Frustrating spins 1/2 on a sawtooth ring of 6 triangles

All 12 sites have spin s = 1/2. H = Σ J Sᵢ·Sⱼ over 18 bonds:
J = 4 on 2–3, 3–4, 6–7, 7–8, 10–11, 11–12
J = 1 on 1–3, 1–11, 3–5, 5–7, 7–9, 9–11
J = x on 1–2, 1–12, 4–5, 5–6, 8–9, 9–10
As x rises from 0, bound the first point x* at which the ground state's total spin changes.

Bounds are rounded outwards (lower ones down, upper ones up), and the intercepts and slopes of the states' lines are rounded up. Percentages come from the printed bounds.

Write H = A + xB. For x ≤ 0, Lieb–Mattis applies to the sublattices {1,2,4,5,6,8,9,10,12} and {3,7,11}, of spins 9×1/2 = 9/2 and 3×1/2 = 3/2, so S = 3. Let E be the lowest energy with S = 3, and F that of the other 6 sectors. Certified diagonalization (<0.1 s) gives, at x = 0:
S | multiplets | energy ≥ | slope ⟨B⟩ ≤
0 | 132 | −12.420 | 0.665
1 | 297 | −12.421 | 0.657
2 | 275 | −12.548 | 0.844
3 | 154 | −12.775 | 1.231
4 | 54 | −6.088 | 1.369
5 | 11 | 0.671 | 1.458
6 | 1 | 7.499 | 1.501

Split B into solvable pieces, with S(…) summing spins:
  S₁·S(2,12) ≥ −(1/2)×(1 + 1) = −1; likewise S₅·S(4,6) and S₉·S(8,10)
So B ≥ −3×1 = −3. By Weyl, F ≥ −12.548 − 3x while E's state at x = 0 gives E ≤ −12.774 + 1.231x, so x* ≥ 0.226/4.231 ≥ 0.0534.

E and F are concave, so they lie above their chords and below their states' lines ⟨A⟩ + x⟨B⟩. The spin holds while one of E's lines is under F's chords, and has changed once one of F's lines is under E's chords. A coarse scan first finds the spin changed at x = 1, so start there.
x = 1: E ≥ −11.582 with line −12.729 + 1.148x, and F ≥ −13.113 (S = 0) with line −11.028 − 2.083x.
  −12.774 + 1.231x minus F's chord is −0.226 at 0 and 1.57 at 1, so x* ≥ 1×0.226/1.796 ≥ 0.12.
  −11.028 − 2.083x minus E's chord is 1.747 at 0 and −1.529 at 1, so x* ≤ 1×1.747/3.276 ≤ 0.54.
x = 0.3: E ≥ −12.409 with line −12.771 + 1.211x, and F ≥ −12.303 (S = 2) with line −12.538 + 0.785x.
  [0, 0.3] is safe: at worst, at 0.3, −12.407 < −12.303.
  −12.771 + 1.211x minus F's chord is −0.1047 at 0.3 and 1.553 at 1, so x* ≥ 0.3 + 0.7×0.1047/1.6577 ≥ 0.34.
x = 0.6: E ≥ −12.049 with line −12.76 + 1.187x, and F ≥ −12.307 (S = 0) with line −11.144 − 1.937x.
  −12.771 + 1.211x minus F's chord is −0.1047 at 0.3 and 0.2626 at 0.6, so x* ≥ 0.3 + 0.3×0.1047/0.3673 ≥ 0.38.
  −11.144 − 1.937x minus E's chord is 0.6839 at 0.3 and −0.2572 at 0.6, so x* ≤ 0.3 + 0.3×0.6839/0.9411 ≤ 0.52.
x = 0.45: E ≥ −12.228 with line −12.767 + 1.199x, and F ≥ −12.19 (S = 2) with line −12.506 + 0.705x.
  [0.3, 0.45] is safe: at worst, at 0.45, −12.227 < −12.190.
  −12.767 + 1.199x minus F's chord is −0.03745 at 0.45 and 0.2594 at 0.6, so x* ≥ 0.45 + 0.15×0.03745/0.29685 ≥ 0.468.
  −11.144 − 1.937x minus E's chord is 0.21235 at 0.45 and −0.2572 at 0.6, so x* ≤ 0.45 + 0.15×0.21235/0.46955 ≤ 0.518.
x = 0.5: E ≥ −12.168 with line −12.7653 + 1.1947x, and F ≥ −12.1572 (S = 2) with line −12.4418 + 0.5695x.
  [0.45, 0.5] is safe: at worst, at 0.5, −12.167 < −12.158.
  −12.7653 + 1.1947x minus F's chord is −0.01075 at 0.5 and 0.25852 at 0.6, so x* ≥ 0.5 + 0.1×0.01075/0.26927 ≥ 0.503.
x = 0.525: E ≥ −12.1382 with line −12.7642 + 1.1927x, and F ≥ −12.1641 (S = 0) with line −11.2152 − 1.8071x.
  −12.7653 + 1.1947x minus F's chord is −0.01075 at 0.5 and 0.0260175 at 0.525, so x* ≥ 0.5 + 0.025×0.01075/0.0367675 ≥ 0.5073.
  −11.2152 − 1.8071x minus E's chord is 0.04925 at 0.5 and −0.0257275 at 0.525, so x* ≤ 0.5 + 0.025×0.04925/0.0749775 ≤ 0.5165.
x = 0.51: E ≥ −12.1561 with line −12.7648 + 1.1939x, and F ≥ −12.1517 (S = 2) with line −12.4152 + 0.5167x.
  [0.5, 0.51] is safe: at worst, at 0.51, −12.156 < −12.152.
  −12.7653 + 1.1947x minus F's chord is −0.004303 at 0.51 and 0.0260175 at 0.525, so x* ≥ 0.51 + 0.015×0.004303/0.0303205 ≥ 0.5121.

So 0.5121 ≤ x* ≤ 0.5165. The width is 0.86% of the lower end, and Weyl's bound reached 10% of that end. To first order in x, S = 2 would cross at (−12.548 + 12.775)/(1.231 − 0.844) ≈ 0.587. Classical spins start to cant near 0.800. Further diagonalization finds a ground state with S = 0 at x = 0.518, 1, 1.5, 2, 3, 5 and 10.